One- and two-photon Jaynes–Cummings model: bounds on ⟨a†a⟩

A doublet (σz = ±1, σ₊ = σ₋† = |↑⟩⟨↓|) couples to an untruncated oscillator a. In units of a's quantum,
H = a†a + 0.25σz + 0.1(a²σ₊ + a†²σ₋) + 0.2(aσ₊ + a†σ₋).
Enclose ⟨a†a⟩ in the lowest of the states that H connects to |1,↓⟩ (one quantum).

Bounds are rounded outwards (lower ones down, upper ones up), and pivots are rounded down. Widths come from the printed numbers.

a²σ₊ annihilates |1,↓⟩, and aσ₊ and a†²σ₋ alternately generate |1,↓⟩, |0,↑⟩, |2,↓⟩, |1,↑⟩, |3,↓⟩, …. In this chain d(n) = ⟨n|H|n⟩ and β(n) = ⟨n−1|H|n⟩², counting sites from 0.
|j+1,↓⟩: d(2j) = (j+1) − 0.25 = j + 0.75, β(2j) = 0.01j(j+1).
|j,↑⟩: d(2j+1) = j + 0.25, β(2j+1) = 0.04(j+1).
Thus d = 0.75, 0.25, 1.75, 1.25, 2.75, 2.25, 3.75, 3.25, … and β = 0, 0.04, 0.02, 0.08, 0.06, 0.12, 0.12, 0.16, ….

The lowest state is a trial state for H + εa†a, whose lowest level therefore obeys E(ε) ≤ E(0) + ε⟨a†a⟩. So E(0) is needed from above, and E(±ε) from below. The state ψ = (17, −50, 5, −1) has Σψ² = 2815 and Σdψ² = 216.75 + 625 + 43.75 + 1.25 = 886.75, and the links subtract 2(850√0.04 + 250√0.02 + 5√0.08) ≥ 413.53, so ⟨H⟩ ≤ (886.75 − 413.53)/2815 ≤ 0.1682. Its own value of a†a, (289 + 50 + 1)/2815 ≈ 0.121, is no bound.

For ε = 0.05, d(2j) = 1.05j + 0.8 and d(2j+1) = 1.05j + 0.25. For any weight q > 0, a link can lower the energy by at most qψ(n)² + (β/q)ψ(n−1)², by a completed square. So H ≥ diag R, with R(n) = d(n) − q(n) − β(n+1)/q(n+1) and q(0) = 0. The weights q(2j) = 0.5(j+1) and q(2j+1) = 0.5(j+1) give, for n ≥ 1,
R(2j) = 1.05j + 0.8 − 0.5(j+1) − 0.08 = 0.55j + 0.22,
R(2j+1) = 1.05j + 0.25 − 0.5(j+1) − 0.02(j+1) = 0.53j − 0.27.
Beyond site 3, R(n) ≥ R(5) = 0.79 ≥ x = 0.1736, so there the pivots of H − x, eliminated inwards by p(n) = d(n) − x − β(n+1)/p(n+1), are at least q(n). From q(4) = 1.5, rounding down:
p(3): 1.1264 − 0.06/1.5 → 1.0864
p(2): 1.6764 − 0.08/1.0864 → 1.6027
p(1): 0.0764 − 0.02/1.6027 → 0.0639
p(0): 0.6264 − 0.04/0.0639 → 0.0004
All are positive, so E(0.05) ≥ 0.1736.

For ε = −0.05, d(2j) = 0.95j + 0.7 and d(2j+1) = 0.95j + 0.25. The same q gives R(2j) = 0.45j + 0.12 and R(2j+1) = 0.43j − 0.27. Beyond site 3, R(n) ≥ R(5) = 0.59 ≥ x = 0.1614, and from q(4) = 1.5:
p(3): 1.0386 − 0.06/1.5 → 0.9986
p(2): 1.4886 − 0.08/0.9986 → 1.4084
p(1): 0.0886 − 0.02/1.4084 → 0.0743
p(0): 0.5386 − 0.04/0.0743 → 0.0002
So E(−0.05) ≥ 0.1614.

Hence ⟨a†a⟩ ≥ (0.1736 − 0.1682)/0.05 = 0.108 and ⟨a†a⟩ ≤ (0.1682 − 0.1614)/0.05 = 0.136. With more digits in the energies, and ⟨a†a⟩ ≈ 0.121 as the scale:
last site kept | ε | lower | upper | width/⟨a†a⟩
1 | ±0.1 | −0.09 | 0.70 | 6.5
1 | ±0.01 | −1.69 | 1.90 | 30
1 | ±0.001 | −17.8 | 18.0 | 296
3 | ±0.1 | 0.106 | 0.140 | 0.28
3 | ±0.01 | 0.1171 | 0.1248 | 0.064
3 | ±0.001 | 0.098 | 0.144 | 0.38
6 | ±0.1 | 0.106 | 0.139 | 0.27
6 | ±0.01 | 0.1193 | 0.1226 | 0.027
6 | ±0.001 | 0.12077 | 0.12110 | 0.0027

The curvature −E″(0) ≈ 0.32 adds about 0.32|ε| to the width at small ε, while errors in the energies are divided by |ε|. From the row with last site 6 and ε = ±0.001, 0.12077 ≤ ⟨a†a⟩ ≤ 0.12110.